H₄³⁺ as a chain with a short middle bond, lowest δ state: a lower bound from the local energy of a combination of Slater functions

An electron moves around these fixed nuclei, with positions (x, y, z) in bohr:
  1: charge 1 at (0, 0, −5.04)
  2: charge 1 at (0, 0, −1.4)
  3: charge 1 at (0, 0, 1.4)
  4: charge 1 at (0, 0, 5.04)
E is the lowest level that is odd in x and y. In atomic units, without the constant repulsion between the nuclei, H = −∇²/2 + V, where V is the sum over the nuclei of −(charge)/(distance from the nucleus). The lowest such state is χ = xy times a positive function, as it has no nodes beyond those that its symmetry forces. Since ∇²χ = 0, ∇²(χf) = χΔf, where Δf = ∇²f + 2∇χ·∇f/χ.
A variational calculation with many Gaussians gives E ≈ −0.5135 (computed). The task is to prove a lower bound without a basis set.

Terms that are alike share a coefficient, and are written as sums:
  Σ is over all the nuclei
  Σ_A is over nuclei 1 and 4
  Σ_B is over nuclei 2 and 3
  Σ_K is over the pair (2, 3), 2.8 apart
  Σ_L is over the pairs (1, 2) and (4, 3), 3.6 apart
Inside a sum, a is the electron's distance from the first nucleus and b from the second. So |∇a| = 1 and Δa = 6/a, and c = ∇a·∇b is the cosine of the angle between the directions to the two nuclei. Also r² = x² + y² + z².

For a positive function P, which may have cusps but no kink across a surface, the local energy of φ = χP is
  W = Hφ/φ = V − ΔP/(2P).
For any state ψ of this symmetry, integration by parts gives ⟨ψ|H − W|ψ⟩ = ∫|∇ψ − ψ∇φ/φ|²/2 ≥ 0, so E ≥ inf W (Barta's inequality). If P is a linear combination of fixed functions, W ≥ a given bound is one linear constraint on the coefficients for each point, so the best bound comes from linear programs, and needs no integrals. Only a few constraints are active. Adding a multiple of f to P changes W at the rate ((V − W)f − Δf/2)/P. The sum of these rates, weighted by the active constraints' Lagrange multipliers, is the rate at which the best bound starts to change, so it gives the coefficient's sign. The exception is an f that outgrows P far away, as a negative coefficient would then make P negative. Limits are for ε → 0⁺. Where W diverges, the constraint is that its leading coefficient is not negative, and the rates are those of that coefficient. The rates use the printed coefficients. Multipliers and optimized values are only computed. The multipliers add up to 1, apart from those where W diverges, and negligible ones are left out. “Proved” means that P > 0 and W ≥ the bound were verified for all configurations by interval arithmetic on boxes, with 1/r as a coordinate far away, and with each pole bounded through its coefficient. Proved bounds are rounded down, and the gaps and their percentages come from the bounds and E as printed.

Far away, W tends to −k²/2 if P falls off as exp(−kr), so the bound can only approach E if k ≤ √(−2E) ≈ 1.01. Start with equal orbitals on all the nuclei, P = Σ(exp(−0.92a)). At a nucleus, W has a pole with coefficient 2.76/P minus the charge. For one nucleus of each kind:
  nucleus 1: P ≈ 1.038, coefficient 1.659
  nucleus 2: P ≈ 1.114, coefficient 1.478
No pole is negative, and E ≥ −0.582 is proved, which leaves a gap of 0.069 to the computed E. W is lowest at (4.4, 0, 0), 4.6 from nuclei 2 and 3, which is constraint (1).

Each new term comes from a scan of simple ones, with exponents and constants sized from the variational calculation. Every candidate in turn is added, with all the coefficients roughly optimized, and is set aside if that fails or makes them very large. One of the rest is picked by how close its bound comes to the computed E, with a penalty for a long formula. The other candidates shown are sampled afterwards, favouring those that gain, but leaving out any that beat it or nearly tie. Pairs of the candidates shown are tried too, though some may be skipped. A pair is kept only if it looks clearly better than those tried that include the term picked and have no tiny coefficient. The search also tries dropping a term that it added earlier. These tries are reported only when they are adopted.

Round 1. About 60 candidates are tried for a term βf, including these:
  f = Σ_L(exp(−0.75a − 0.75b)), Δf = Σ_L((−4.5/a − 4.5/b + 1.125 + 1.125c) exp(−0.75a − 0.75b)).
  f = Σ_L(a² exp(−0.92b)), Δf = Σ_L((14 − 5.52a²/b + 0.8464a² − 3.68ac) exp(−0.92b)). It outgrows P far away, so on its own it needs β ≥ 0.
  f = Σ_L((a − b)² exp(−0.46a − 0.46b)), Δf = Σ_L((12(a − b)/a − 2.76(a − b)²/a − 12(a − b)/b − 2.76(a − b)²/b + 4(1 − c) + 0.4232(1 + c)(a − b)²) exp(−0.46a − 0.46b)).
  f = Σ_L(a exp(−0.92b)), Δf = Σ_L((6/a − 5.52a/b + 0.8464a − 1.84c) exp(−0.92b)). It outgrows P far away, so on its own it needs β ≥ 0.
  f = exp(−1.5√(20 + r²)), Δf = (2.25r²/(20 + r²) + 1.5r²/((20 + r²)√(20 + r²)) − 10.5/√(20 + r²)) exp(−1.5√(20 + r²)).
  f = exp(−0.92√(20 + r²)), Δf = (0.8464r²/(20 + r²) + 0.92r²/((20 + r²)√(20 + r²)) − 6.44/√(20 + r²)) exp(−0.92√(20 + r²)).
With all the coefficients optimized again:
  f | rate at (1) | best β | bound
  Σ_L(exp(−0.75a − 0.75b)) | −0.0047 | −0.73 | −0.578
  Σ_L(a² exp(−0.92b)) | 4.0 | 0.0083 | −0.561
  Σ_L((a − b)² exp(−0.46a − 0.46b)) | 0.13 | 0.061 | −0.575
  Σ_L(a exp(−0.92b)) | 0.43 | 0.10 | −0.556
  exp(−1.5√(20 + r²)) | 0.00018 | 30 | −0.579
  exp(−0.92√(20 + r²)) | 0.011 | 7.0 | −0.549
Some of their pairs, including the one that looked best, as βf + γg:
  f | g | best β, γ | bound
  Σ_L(a² exp(−0.92b)) | Σ_L((a − b)² exp(−0.46a − 0.46b)) | 0.022, −0.12 | −0.551
  Σ_L((a − b)² exp(−0.46a − 0.46b)) | Σ_L(a exp(−0.92b)) | −0.26, 0.50 | −0.532
  Σ_L((a − b)² exp(−0.46a − 0.46b)) | exp(−0.92√(20 + r²)) | −0.0020, 7.2 | −0.548
  Σ_L(exp(−0.75a − 0.75b)) | exp(−1.5√(20 + r²)) | −0.71, 22 | −0.577
Keep Σ_L((a − b)² exp(−0.46a − 0.46b)) and Σ_L(a exp(−0.92b)), so that P = Σ(exp(−0.92a)) + β Σ_L((a − b)² exp(−0.46a − 0.46b)) + γ Σ_L(a exp(−0.92b)).
With γ = 0.49 and β = −0.25, E ≥ −0.5318 is proved, which leaves a gap of 0.018.

Round 2. About 60 candidates are tried for a term δf, including these:
  f = Σ_K(exp(−0.92a − 0.46b) + exp(−0.46a − 0.92b)), Δf = Σ_K((−5.52/a − 2.76/b + 0.2116(5 + 4c)) exp(−0.92a − 0.46b) + (−2.76/a − 5.52/b + 0.2116(5 + 4c)) exp(−0.46a − 0.92b)).
  f = Σ_B(a exp(−0.92a)), Δf = Σ_B((6/a − 7.36 + 0.8464a) exp(−0.92a)).
  f = Σ_A(a² exp(−3a)), Δf = Σ_A((14 − 30a + 9a²) exp(−3a)).
  f = exp(−1.5√(20 + r²)).
  f = Σ_K(ab exp(−1.5a − 1.5b)), Δf = Σ_K((6a/b + 6b/a − 3a(4 + c) − 3b(4 + c) + 2c + 4.5ab(1 + c)) exp(−1.5a − 1.5b)).
  f = Σ_K(ab exp(−0.75a − 0.75b)), Δf = Σ_K((6a/b + 6b/a − 6a − 6b + 2c + 1.125ab − 1.5ac − 1.5bc + 1.125abc) exp(−0.75a − 0.75b)).
  f = Σ_K((a − b)² exp(−0.46a − 0.46b)), Δf = Σ_K((12(a − b)/a − 2.76(a − b)²/a − 12(a − b)/b − 2.76(a − b)²/b + 4(1 − c) + 0.4232(1 + c)(a − b)²) exp(−0.46a − 0.46b)).
With all the coefficients optimized again:
  f | best δ | bound
  Σ_K(exp(−0.92a − 0.46b) + exp(−0.46a − 0.92b)) | −0.94 | −0.5275
  Σ_B(a exp(−0.92a)) | 0.22 | −0.5299
  Σ_A(a² exp(−3a)) | 0.23 | −0.5314
  exp(−1.5√(20 + r²)) | 73 | −0.5299
  Σ_K(ab exp(−1.5a − 1.5b)) | −5.4 | −0.5291
  Σ_K(ab exp(−0.75a − 0.75b)) | 0.38 | −0.5295
  Σ_K((a − b)² exp(−0.46a − 0.46b)) | −0.028 | −0.5311
Some of their pairs, including the one that looked best, as δf + ηg:
  f | g | best δ, η | bound
  Σ_B(a exp(−0.92a)) | exp(−1.5√(20 + r²)) | 0.41, 140 | −0.5230
  Σ_K(ab exp(−1.5a − 1.5b)) | Σ_K(ab exp(−0.75a − 0.75b)) | −4.8, 0.22 | −0.5284
  Σ_B(a exp(−0.92a)) | Σ_A(a² exp(−3a)) | 0.21, 0.33 | −0.5297
  Σ_K(exp(−0.92a − 0.46b) + exp(−0.46a − 0.92b)) | exp(−1.5√(20 + r²)) | −0.83, 64 | −0.5253
Keep Σ_B(a exp(−0.92a)) and exp(−1.5√(20 + r²)), so that P = Σ(exp(−0.92a)) + β Σ_L((a − b)² exp(−0.46a − 0.46b)) + γ Σ_L(a exp(−0.92b)) + δ Σ_B(a exp(−0.92a)) + η exp(−1.5√(20 + r²)).
With η = 140, δ = 0.4, γ = 0.24 and β = −0.19, E ≥ −0.5231 is proved, which leaves a gap of 0.0096.
At the optimum, the active constraints are:
  (1) (4.4, 0, 0), 4.6 from nuclei 2 and 3: multiplier 0.93
  (2) (0, 0, 2.64), 1.2 from nucleus 3: multiplier 0.07

Round 3. So far k = 0.92. Try other values in P = Σ(exp(−ka)) + β Σ_L((a − b)² exp(−0.5ka − 0.5kb)) + γ Σ_L(a exp(−kb)) + δ Σ_B(a exp(−ka)) + η exp(−1.5√(20 + r²)), optimizing the coefficients for each:
  k = 0.72: −0.5392
  k = 0.81: −0.5318
  k = 0.88: −0.5247
  k = 0.92: −0.5230
  k = 0.95: −0.5229
  k = 1: −0.5249
Keep k = 0.95, so that P = Σ(exp(−0.95a)) + β Σ_L((a − b)² exp(−0.475a − 0.475b)) + γ Σ_L(a exp(−0.95b)) + δ Σ_B(a exp(−0.95a)) + η exp(−1.5√(20 + r²)).
With η = 80, δ = 0.59, γ = 0.24 and β = −0.18, E ≥ −0.523 is proved, which leaves a gap of 0.0095.
At the optimum, the active constraints are:
  (1) (4.3, 0, 0), 4.5 from nuclei 2 and 3: multiplier 0.935
  (2) (0, 0, 2.64), 1.2 from nucleus 3: multiplier 0.06
  (3) (0, 0, 0), 1.4 from nuclei 2 and 3: multiplier 0.005

Round 4. About 60 candidates are tried for a term ζf, including these:
  f = Σ_L(a² exp(−0.95b)), Δf = Σ_L((14 − 5.7a²/b + 0.9025a² − 3.8ac) exp(−0.95b)). It outgrows P far away, so ζ ≥ 0.
  f = Σ_L((a + b) exp(−0.475a − 0.475b)), Δf = Σ_L((6/a − 2.85(a + b)/a + 6/b − 2.85(a + b)/b − 1.9(1 + c) + 0.45125(1 + c)(a + b)) exp(−0.475a − 0.475b)).
  f = exp(−0.95√(20 + r²)), Δf = (0.9025r²/(20 + r²) + 0.95r²/((20 + r²)√(20 + r²)) − 6.65/√(20 + r²)) exp(−0.95√(20 + r²)).
  f = Σ_K(b exp(−0.95a) + a exp(−0.95b)), Δf = Σ_K((6/b − 5.7b/a + 0.9025b − 1.9c) exp(−0.95a) + (6/a − 5.7a/b + 0.9025a − 1.9c) exp(−0.95b)).
  f = Σ_L(exp(−0.19a − 0.76b)), Δf = Σ_L((−1.14/a − 4.56/b + 0.0361(17 + 8c)) exp(−0.19a − 0.76b)).
  f = r² exp(−0.95√(20 + r²)), Δf = (14 + 0.9025r⁴/(20 + r²) + 0.95r⁴/((20 + r²)√(20 + r²)) − 10.45r²/√(20 + r²)) exp(−0.95√(20 + r²)). It outgrows P far away, so ζ ≥ 0.
  f = Σ_L((a − b) exp(−0.95a)), Δf = Σ_L((6/a − 5.7(a − b)/a − 6/b + 1.9(c − 1) + 0.9025(a − b)) exp(−0.95a)).
With all the coefficients optimized again:
  f | rates at (1), (2), (3) | weighted sum | best ζ | bound
  Σ_L(a² exp(−0.95b)) | 0.35, −3.4, 3.4 | 0.14 | 0.013 | −0.5216
  Σ_L((a + b) exp(−0.475a − 0.475b)) | −0.039, −0.29, −0.24 | −0.055 | −0.040 | −0.5213
  exp(−0.95√(20 + r²)) | 0.0012, −0.0046, −0.0054 | 0.00082 | 7.1 | −0.5180
  Σ_K(b exp(−0.95a) + a exp(−0.95b)) | −0.016, 1.1, −0.96 | 0.046 | 0.018 | −0.5221
  Σ_L(exp(−0.19a − 0.76b)) | −0.0076, 0.22, −0.0026 | 0.0061 | 0.15 | −0.5221
  r² exp(−0.95√(20 + r²)) | −0.0039, −0.067, −0.067 | −0.0080 | no gain (meaning under about 1% of what is left to gain)
  Σ_L((a − b) exp(−0.95a)) | −0.0040, 0.30, −0.031 | 0.014 | 0.099 | −0.5217
Keep exp(−0.95√(20 + r²)), so that P = Σ(exp(−0.95a)) + β Σ_L((a − b)² exp(−0.475a − 0.475b)) + γ Σ_L(a exp(−0.95b)) + δ Σ_B(a exp(−0.95a)) + η exp(−1.5√(20 + r²)) + ζ exp(−0.95√(20 + r²)).
With ζ = 7, η = 90, δ = 0.42, γ = 0.264 and β = −0.24, E ≥ −0.5182 is proved, which leaves a gap of 0.0047.
At the optimum, the active constraints are:
  (1) (3.8, 0, 1.8), 3.8 from nucleus 3: multiplier 0.77
  (2) (3, 0, 4.7), 3.0 from nucleus 4: multiplier 0.08
  (3) (4.1, 0, 0), 4.3 from nuclei 2 and 3: multiplier 0.08
  (4) (1.3, 0, 0), 1.9 from nuclei 2 and 3: multiplier 0.06
  (5) (0, 0, 2.5), 1.1 from nucleus 3: multiplier 0.01

Round 5. About 60 candidates are tried for a term κf, including these:
  f = Σ_L(exp(−0.475a − 0.475b)), Δf = Σ_L((−2.85/a − 2.85/b + 0.45125(1 + c)) exp(−0.475a − 0.475b)).
  f = exp(−0.95√(50 + r²)), Δf = (0.9025r²/(50 + r²) + 0.95r²/((50 + r²)√(50 + r²)) − 6.65/√(50 + r²)) exp(−0.95√(50 + r²)).
  f = Σ_K(b exp(−0.95a) + a exp(−0.95b)).
With all the coefficients optimized again:
  f | rates at (1), (2), (3), (4), (5) | weighted sum | best κ | bound
  Σ_L(exp(−0.475a − 0.475b)) | −0.00272, 0.0365, −0.00821, −0.0208, 0.123 | 0.00015 | no gain
  exp(−0.95√(50 + r²)) | −0.0000041, −0.00018, 0.000067, −0.00049, −0.00067 | −0.000048 | −36 | −0.5167
  Σ_K(b exp(−0.95a) + a exp(−0.95b)) | 0.014, −0.038, −0.026, −0.44, 1.4 | −0.0067 | no gain
Keep exp(−0.95√(50 + r²)), so that P = Σ(exp(−0.95a)) + β Σ_L((a − b)² exp(−0.475a − 0.475b)) + γ Σ_L(a exp(−0.95b)) + δ Σ_B(a exp(−0.95a)) + η exp(−1.5√(20 + r²)) + ζ exp(−0.95√(20 + r²)) + κ exp(−0.95√(50 + r²)).
With κ = −37, ζ = 14, η = 30, δ = 0.34, γ = 0.283 and β = −0.248, E ≥ −0.5169 is proved, which leaves a gap of 0.0034.
At the optimum, the active constraints are:
  (1) (4.1, 0, 2.2), 4.2 from nucleus 3: multiplier 0.46
  (2) (5.8, 0, 0), 6.0 from nuclei 2 and 3: multiplier 0.21
  (3) (2.1, 0, 0), 2.5 from nuclei 2 and 3: multiplier 0.18
  (4) (3.4, 0, 4.7), 3.4 from nucleus 4: multiplier 0.15

Round 6. About 55 candidates are tried for a term νf, including these:
  f = Σ_L(ab exp(−0.475a − 0.475b)), Δf = Σ_L((6a/b + 6b/a − 0.95a(4 + c) − 0.95b(4 + c) + 2c + 0.45125ab(1 + c)) exp(−0.475a − 0.475b)). It outgrows P far away, so ν ≥ 0.
  f = Σ_B(exp(−3a)), Δf = Σ_B((9 − 18/a) exp(−3a)).
  f = Σ_K((a + b)² exp(−0.475a − 0.475b)), Δf = Σ_K((12(a + b)/a − 2.85(a + b)²/a + 12(a + b)/b − 2.85(a + b)²/b + 4(1 + c) − 3.8(1 + c)(a + b) + 0.45125(1 + c)(a + b)²) exp(−0.475a − 0.475b)). It outgrows P far away, so ν ≥ 0.
  f = Σ_B(exp(−1.5a)), Δf = Σ_B((2.25 − 9/a) exp(−1.5a)).
  f = Σ_K(ab exp(−1.5a − 1.5b)).
  f = Σ_K(exp(−0.475a − 0.475b)), Δf = Σ_K((−2.85/a − 2.85/b + 0.45125(1 + c)) exp(−0.475a − 0.475b)).
  f = Σ_K(exp(−0.75a − 0.75b)), Δf = Σ_K((−4.5/a − 4.5/b + 1.125 + 1.125c) exp(−0.75a − 0.75b)).
With all the coefficients optimized again:
  f | rates at (1), (2), (3), (4) | weighted sum | best ν | bound
  Σ_L(ab exp(−0.475a − 0.475b)) | 0.037, 0.11, −0.34, 0.28 | 0.021 | no gain
  Σ_B(exp(−3a)) | −0.000075, −0.0000024, −0.0025, −0.000022 | −0.00049 | −0.13 | −0.5167
  Σ_K((a + b)² exp(−0.475a − 0.475b)) | 0.147, 0.903, −1.27, −0.350 | −0.024 | no gain
  Σ_B(exp(−1.5a)) | −0.0053, −0.0027, 0.0011, −0.0041 | −0.0034 | −0.084 | −0.5165
  Σ_K(ab exp(−1.5a − 1.5b)) | −0.00016, −0.000029, 0.0023, −0.000020 | 0.00033 | 2.0 | −0.5162
  Σ_K(exp(−0.475a − 0.475b)) | −0.0037, −0.0022, 0.025, −0.0074 | 0.0012 | 0.65 | −0.5160
  Σ_K(exp(−0.75a − 0.75b)) | −0.0019, −0.0012, 0.013, −0.00095 | 0.0011 | 0.60 | −0.5161
Keep Σ_K(exp(−0.475a − 0.475b)), so that P = Σ(exp(−0.95a)) + β Σ_L((a − b)² exp(−0.475a − 0.475b)) + γ Σ_L(a exp(−0.95b)) + δ Σ_B(a exp(−0.95a)) + η exp(−1.5√(20 + r²)) + ζ exp(−0.95√(20 + r²)) + κ exp(−0.95√(50 + r²)) + ν Σ_K(exp(−0.475a − 0.475b)).
With ν = 0.7, κ = −41, ζ = 16, η = 10, δ = 0.4, γ = 0.2 and β = −0.24, E ≥ −0.5161 is proved, which leaves a gap of 0.0026.
At the optimum, the active constraints are:
  (1) (3.6, 0, 2), 3.6 from nucleus 3: multiplier 0.56
  (2) (6.7, 0, 0), 6.8 from nuclei 2 and 3: multiplier 0.19
  (3) (2.3, 0, 0), 2.7 from nuclei 2 and 3: multiplier 0.14
  (4) (3.8, 0, 4.9), 3.8 from nucleus 4: multiplier 0.1
  (5) (0, 0, 2.3), 0.90 from nucleus 3: multiplier 0.01

Round 7. The term exp(−1.5√(20 + r²)) now adds little, as the others alone can reach −0.51602.
Drop it, so that P = Σ(exp(−0.95a)) + β Σ_L((a − b)² exp(−0.475a − 0.475b)) + γ Σ_L(a exp(−0.95b)) + δ Σ_B(a exp(−0.95a)) + ζ exp(−0.95√(20 + r²)) + κ exp(−0.95√(50 + r²)) + ν Σ_K(exp(−0.475a − 0.475b)).
With ν = 0.8, κ = −43, ζ = 16, δ = 0.415, γ = 0.2 and β = −0.237, E ≥ −0.5161 is proved, which leaves a gap of 0.0026.
At the optimum, the active constraints are:
  (1) (3.5, 0, 2), 3.6 from nucleus 3: multiplier 0.49
  (2) (6.9, 0, 0), 7.0 from nuclei 2 and 3: multiplier 0.2
  (3) (2.6, 0, 0), 3.0 from nuclei 2 and 3: multiplier 0.18
  (4) (3.8, 0, 4.7), 3.8 from nucleus 4: multiplier 0.12
  (5) (0, 0, 2.3), 0.90 from nucleus 3: multiplier 0.01

Round 8. About 55 candidates are tried for a term ηf, including these:
  f = Σ_K((a² − b²) exp(−3a) + (b² − a²) exp(−3b)), Δf = Σ_K((−30a + 18b²/a + 9a² − 9b² + 12bc) exp(−3a) + (18a²/b − 30b − 9a² + 12ac + 9b²) exp(−3b)).
  f = r² exp(−0.95√(50 + r²)), Δf = (14 + 0.9025r⁴/(50 + r²) + 0.95r⁴/((50 + r²)√(50 + r²)) − 10.45r²/√(50 + r²)) exp(−0.95√(50 + r²)). It outgrows P far away, so η ≥ 0.
  f = r² exp(−0.95√(20 + r²)). It outgrows P far away, so η ≥ 0.
  f = Σ_L(exp(−0.95b)/(10 + a)), Δf = Σ_L((−5.7/(b(10 + a)) + 0.9025/(10 + a) − 6/(a(10 + a)²) + 1.9c/(10 + a)² + 2/(10 + a)³) exp(−0.95b)).
  f = Σ_L(exp(−0.95a)/(3 + b)), Δf = Σ_L((−5.7/(a(3 + b)) + 0.9025/(3 + b) − 6/(b(3 + b)²) + 1.9c/(3 + b)² + 2/(3 + b)³) exp(−0.95a)).
  f = Σ_L(ab exp(−0.75a − 0.75b)), Δf = Σ_L((6a/b + 6b/a − 6a − 6b + 2c + 1.125ab − 1.5ac − 1.5bc + 1.125abc) exp(−0.75a − 0.75b)).
With all the coefficients optimized again:
  f | best η | bound
  Σ_K((a² − b²) exp(−3a) + (b² − a²) exp(−3b)) | −0.045 | −0.51530
  r² exp(−0.95√(50 + r²)) | no gain
  r² exp(−0.95√(20 + r²)) | no gain
  Σ_L(exp(−0.95b)/(10 + a)) | 0.47 | −0.51597
  Σ_L(exp(−0.95a)/(3 + b)) | −1.1 | −0.51568
  Σ_L(ab exp(−0.75a − 0.75b)) | no gain
Keep Σ_K((a² − b²) exp(−3a) + (b² − a²) exp(−3b)), so that P = Σ(exp(−0.95a)) + β Σ_L((a − b)² exp(−0.475a − 0.475b)) + γ Σ_L(a exp(−0.95b)) + δ Σ_B(a exp(−0.95a)) + ζ exp(−0.95√(20 + r²)) + κ exp(−0.95√(50 + r²)) + ν Σ_K(exp(−0.475a − 0.475b)) + η Σ_K((a² − b²) exp(−3a) + (b² − a²) exp(−3b)).
With η = −0.05, ν = 1.5, κ = −39, ζ = 14.6, δ = 0.56, γ = 0.11 and β = −0.223, E ≥ −0.51537 is proved, which leaves a gap of 0.0019.

In all, P = Σ(exp(−0.95a)) − 0.223 Σ_L((a − b)² exp(−0.475a − 0.475b)) + 0.11 Σ_L(a exp(−0.95b)) + 0.56 Σ_B(a exp(−0.95a)) + 14.6 exp(−0.95√(20 + r²)) − 39 exp(−0.95√(50 + r²)) + 1.5 Σ_K(exp(−0.475a − 0.475b)) − 0.05 Σ_K((a² − b²) exp(−3a) + (b² − a²) exp(−3b))
gives E ≥ −0.51537. The gap is 0.36% of the binding energy, −E.